Making a bootstrap see the offset charge of a loop of three Josephson junctions

Superconducting islands 1 and 2 and the ground, 0, are joined by the junctions 1–0, 1–2 (area 0.75, flux phase π) and 2–0. A junction of the default area, 1, has capacitance C and Josephson energy 1, in units of e²/2C. A further capacitance C joins each of 1–0 and 2–0. H = 4(n − g)ᵀc⁻¹(n − g) + V, where c is the capacitance matrix in units of C, nⱼ = −i ∂/∂φⱼ counts Cooper pairs, with no cut-off, the offset charges are g = (0.5, 0.5), and
  V = −cos φ₁ − cos φ₂ + 0.75 cos(φ₁ − φ₂).
Bound the ground energy E₀.

Bounds, including those on the charging energy, ε and the shift, are rounded outwards (lower ones down, upper ones up). Gaps and percentages come from the printed numbers.

Here c = [2.75, −0.75; −0.75, 2.75], so the charging energy at g = 0 is (11n₁² + 6n₁n₂ + 11n₂²)/7. With the offsets it is (11n₁² + 6n₁n₂ + 11n₂² − 14n₁ − 14n₂ + 7)/7. With uⱼ = exp(iφⱼ), n − g has the same commutators as n, so squares alone can't prove more than the ground energy at g = 0. But charges are integers, which makes each of these products P nonnegative:
  n₁(n₁ − 1), n₂(n₂ − 1), (n₁ + n₂ − 1)(n₁ + n₂ − 2), (n₁ − n₂)(n₁ − n₂ − 1)

Subtracting
  n₁(n₁ − 1) + n₂(n₂ − 1)
leaves the charging energy (4n₁² + 6n₁n₂ + 4n₂² − 7n₁ − 7n₂ + 7)/7, which is at least 0.5 for all real n. Its offset can only raise the energy, so E₀ ≥ 0.5 + min ε, where ε is the local energy of any exp F under (4n₁² + 6n₁n₂ + 4n₂²)/7 + V. Take
  F = 0.74 cos φ₁ + 0.74 cos φ₂ − 0.61 cos(φ₁ − φ₂)
  ∂₁F = −0.74 sin φ₁ + 0.61 sin(φ₁ − φ₂)
  ∂₂F = −0.74 sin φ₂ − 0.61 sin(φ₁ − φ₂)
  ε = (−25625 − 35886 cos φ₁ − 35886 cos φ₂ + 10952 cos 2φ₁ + 16428 cos(φ₁ + φ₂) + 23872 cos(φ₁ − φ₂) + 10952 cos 2φ₂ − 4514 cos(2φ₁ − φ₂) − 4514 cos(φ₁ − 2φ₂) + 3721 cos(2φ₁ − 2φ₂))/70000
A sum of squares proves ε ≥ −0.88, so E₀ ≥ −0.38. On the charge states (0, 0), (0, 1), (1, 0), (1, 1), (1, 2),
  H = [1, −0.5, −0.5, 0, 0; −0.5, 4/7, 0.375, −0.5, 0; −0.5, 0.375, 4/7, −0.5, 0; 0, −0.5, −0.5, 1, −0.5; 0, 0, 0, −0.5, 32/7],
and the vector (0.95, 0.99, 0.99, 1, 0.11) gives E₀ ≤ −0.040.

Level L imposes ⟨O†O⟩ ≥ 0 on products of up to L of V's exponentials, or up to L − 1 and one charge, and ⟨O†PO⟩ ≥ 0 on products of up to L − 1. The duals are checked exactly. The gap is the distance to the best upper bound, relative to the shift E₀(g) − E₀(0) ≈ 0.368.

L | free moments | lower bound without P | with P | gap | seconds
1 | 20 | −0.64 | −0.41 | 0.85 | 0.03
2 | 98 | −0.4718 | −0.1291 | 0.087 | 0.4
3 | 248 | −0.466 | −0.112 | 0.041 | 8

A trial state with all |nⱼ| ≤ 15 gives E₀ ≤ −0.097. At g = 0, the last bound without P and a similar trial state put E₀(0) in [−0.466, −0.465], so the shift lies in [0.353, 0.369]. At level 2 the heaviest term with P is about 0.88 O†PO, with P = n₁(n₁ − 1) and O ≈ 1 − 0.1u₁ + 0.1u₂ + 0.1u₂⁻¹ − 0.1u₁⁻¹ + 0.1u₁u₂⁻¹ + 0.1u₁⁻¹u₂, rounded to tenths and without any smaller terms.

kept at level 2 (selected cases) | lower bound | part of the full gain
no P | −0.4718 | 0%
only ⟨P⟩ ≥ 0 | −0.2545 | 63.4%
only single islands' P | −0.1291 | 100%
only P = n₁(n₁ − 1) | −0.3133 | 46.3%
only P = n₂(n₂ − 1) | −0.3133 | 46.3%
only P = (n₁ + n₂ − 1)(n₁ + n₂ − 2) | −0.4718 | 0%
everything | −0.1291 | 100%

The last optimum without P has ⟨n⟩ = g, and its least ⟨P⟩ is ⟨n₂(n₂ − 1)⟩ = −0.16, which no integer charge allows.

As the first offset varies, with the products P shifted to follow it:

g₁ | E₀, from level 2 and a trial state
0 | [−0.3057, −0.2973]
0.1 | [−0.2965, −0.2865]
0.2 | [−0.267, −0.254]
0.3 | [−0.220, −0.203]
0.4 | [−0.160, −0.139]